Replacing the long-range repulsion in a 12-dot piece of the triangular lattice by a short-range lower bound

The dots, with one orbital each, lie on a triangular grid:

         1
       2   3
 4   5   6   7   8
   9      10
        11  12

The 18 nearest-neighbour bonds are 1–2–3, 4–5–6–7–8, 10–11–12, 1–3, 2–5, 2–6, 3–6, 3–7, 4–9, 5–9, 6–10, 7–10 and 10–12. The Hamiltonian is H = −t Σ hᵢⱼ + U Σ nᵢ↑nᵢ↓ + Σ Vᵢⱼnᵢnⱼ, where hᵢⱼ = Σσ (c†ᵢσ cⱼσ + h.c.) hops along a bond. Here t = 1 and U = 8, so energies are in units of t. The last sum has each pair of dots once. At r spacings apart, Vᵢⱼ is 2/r rounded to 0.01.

E₀ is the lowest energy of this finite extended Hubbard model with three electrons. How much of the repulsion can a short-range model keep, while staying below it as an operator?

Bounds are rounded outwards (lower ones down, upper ones up), and the uniform repulsion W is rounded down. Errors come from the printed numbers.

Up to one-body terms the repulsion is ½Σᵢⱼ Vᵢⱼnᵢnⱼ, with Vᵢᵢ = U. Some of its rows are:
dot 1: 8.00, 2.00, 2.00, 0.76, 1.00, 1.15, 1.00, 0.76, 0.67, 0.76, 0.58, 0.55
dot 2: 2.00, 8.00, 2.00, 1.15, 2.00, 2.00, 1.15, 0.76, 1.00, 1.00, 0.76, 0.67
dot 3: 2.00, 2.00, 8.00, 0.76, 1.15, 2.00, 2.00, 1.15, 0.76, 1.15, 0.76, 0.76
dot 4: 0.76, 1.15, 0.76, 8.00, 2.00, 1.00, 0.67, 0.50, 2.00, 0.76, 0.76, 0.58
dot 5: 1.00, 2.00, 1.15, 2.00, 8.00, 2.00, 1.00, 0.67, 2.00, 1.15, 1.00, 0.76
dot 6: 1.15, 2.00, 2.00, 1.00, 2.00, 8.00, 2.00, 1.00, 1.15, 2.00, 1.15, 1.00

Put xᵢ = nᵢ − ρᵢ, with ρ = (0.17, 0.29, 0.31, 0.27, 0.31, 0.29, 0.24, 0.04, 0.24, 0.31, 0.25, 0.28) rounded from the density of H's numerical ground state, so that Σxᵢ = 0; all eigenvalues below are on such neutral vectors. If V − W is positive semidefinite on them, dropping ½x·(V − W)x can only lower the energy. This is Onsager's argument, and it leaves the repulsion W and a one-body potential. The simpler model's ground state, tried in the full H, also gives an upper bound. A uniform on-site W can be as large as V's least eigenvalue, 5.232, whose charge pattern is (0.17, 0.05, −0.47, 0.08, −0.31, 0.45, 0.35, −0.12, 0.06, −0.52, 0.12, 0.14). With W = 5.23, the dropped term's mean in H's numerical ground state is spread over V's eigenvectors as follows.

eigenvalue v | ⟨x²⟩ along it | ½(v − 5.23)⟨x²⟩
5.232 | 0.2816 | 0.0003
5.384 | 0.2407 | 0.019
5.440 | 0.2684 | 0.028
5.839 | 0.2504 | 0.076
5.869 | 0.2626 | 0.084
6.068 | 0.2451 | 0.103
6.326 | 0.2177 | 0.119
7.329 | 0.1837 | 0.193
7.730 | 0.1244 | 0.156
9.625 | 0.1029 | 0.226
10.052 | 0.0788 | 0.190

A small semidefinite program then chooses, for each of two ranges, a W that is positive semidefinite on neutral vectors and makes that mean nearly least, and V − W ⪰ 0 is checked exactly after rounding. The table has each entry where some W isn't 0.

dot or pair | V | W on-site | W up to one bond
1 | 8.00 | 5.72 | 7.00
2 | 8.00 | 5.43 | 6.26
3 | 8.00 | 5.08 | 6.64
4 | 8.00 | 6.00 | 6.96
5 | 8.00 | 5.27 | 6.49
6 | 8.00 | 5.25 | 6.42
7 | 8.00 | 5.46 | 6.41
8 | 8.00 | 5.12 | 6.18
9 | 8.00 | 5.65 | 6.68
10 | 8.00 | 4.95 | 6.53
11 | 8.00 | 5.79 | 6.73
12 | 8.00 | 5.98 | 6.92
1–2 | 2.00 | 0 | 0.72
1–3 | 2.00 | 0 | 0.95
2–3 | 2.00 | 0 | 0.67
2–5 | 2.00 | 0 | 0.54
2–6 | 2.00 | 0 | 0.54
3–6 | 2.00 | 0 | 0.65
3–7 | 2.00 | 0 | 0.71
4–5 | 2.00 | 0 | 0.83
4–9 | 2.00 | 0 | 1.00
5–6 | 2.00 | 0 | 0.62
5–9 | 2.00 | 0 | 0.78
6–7 | 2.00 | 0 | 0.61
6–10 | 2.00 | 0 | 0.67
7–8 | 2.00 | 0 | 0.66
7–10 | 2.00 | 0 | 0.66
10–11 | 2.00 | 0 | 0.84
10–12 | 2.00 | 0 | 0.88
11–12 | 2.00 | 0 | 1.00

Each interacting model's energy is certified by Cholesky factorization in every spin sector, in about 0.05 s. The best determinant found gives −4.894, which is 0.299 above the last row's upper bound. Errors are measured from that bound, as shares of this correlation energy.

W | largest eigenvalue of V − W | dropped term's mean in H's state | Σ⟨nᵢ↑nᵢ↓⟩ in the simpler model | E₀ ≥ | E₀ ≤ | lower bound's error
none (Hartree) | 10.05 | 7.094 | 0.27 | −13.247 | −1.991 | 2694%
uniform on-site | 4.82 | 1.194 | 0.05 | −6.483 | −5.068 | 431%
on-site | 4.53 | 0.915 | 0.05 | −6.219 | −5.040 | 343%
up to one bond | 1.98 | 0.261 | 0.04 | −5.466 | −5.179 | 91%
all of V | 0.00 | 0.000 | 0.04 | −5.194 | −5.193 | –

Cutting V off in the fluctuations x, while keeping the one-body potential, isn't safe. Taking U alone or U and the bonds' Vᵢⱼ as W leaves least eigenvalues of −2.77 and −2.85 in V − W, and gives energies of about −3.310 and −4.950, both above E₀.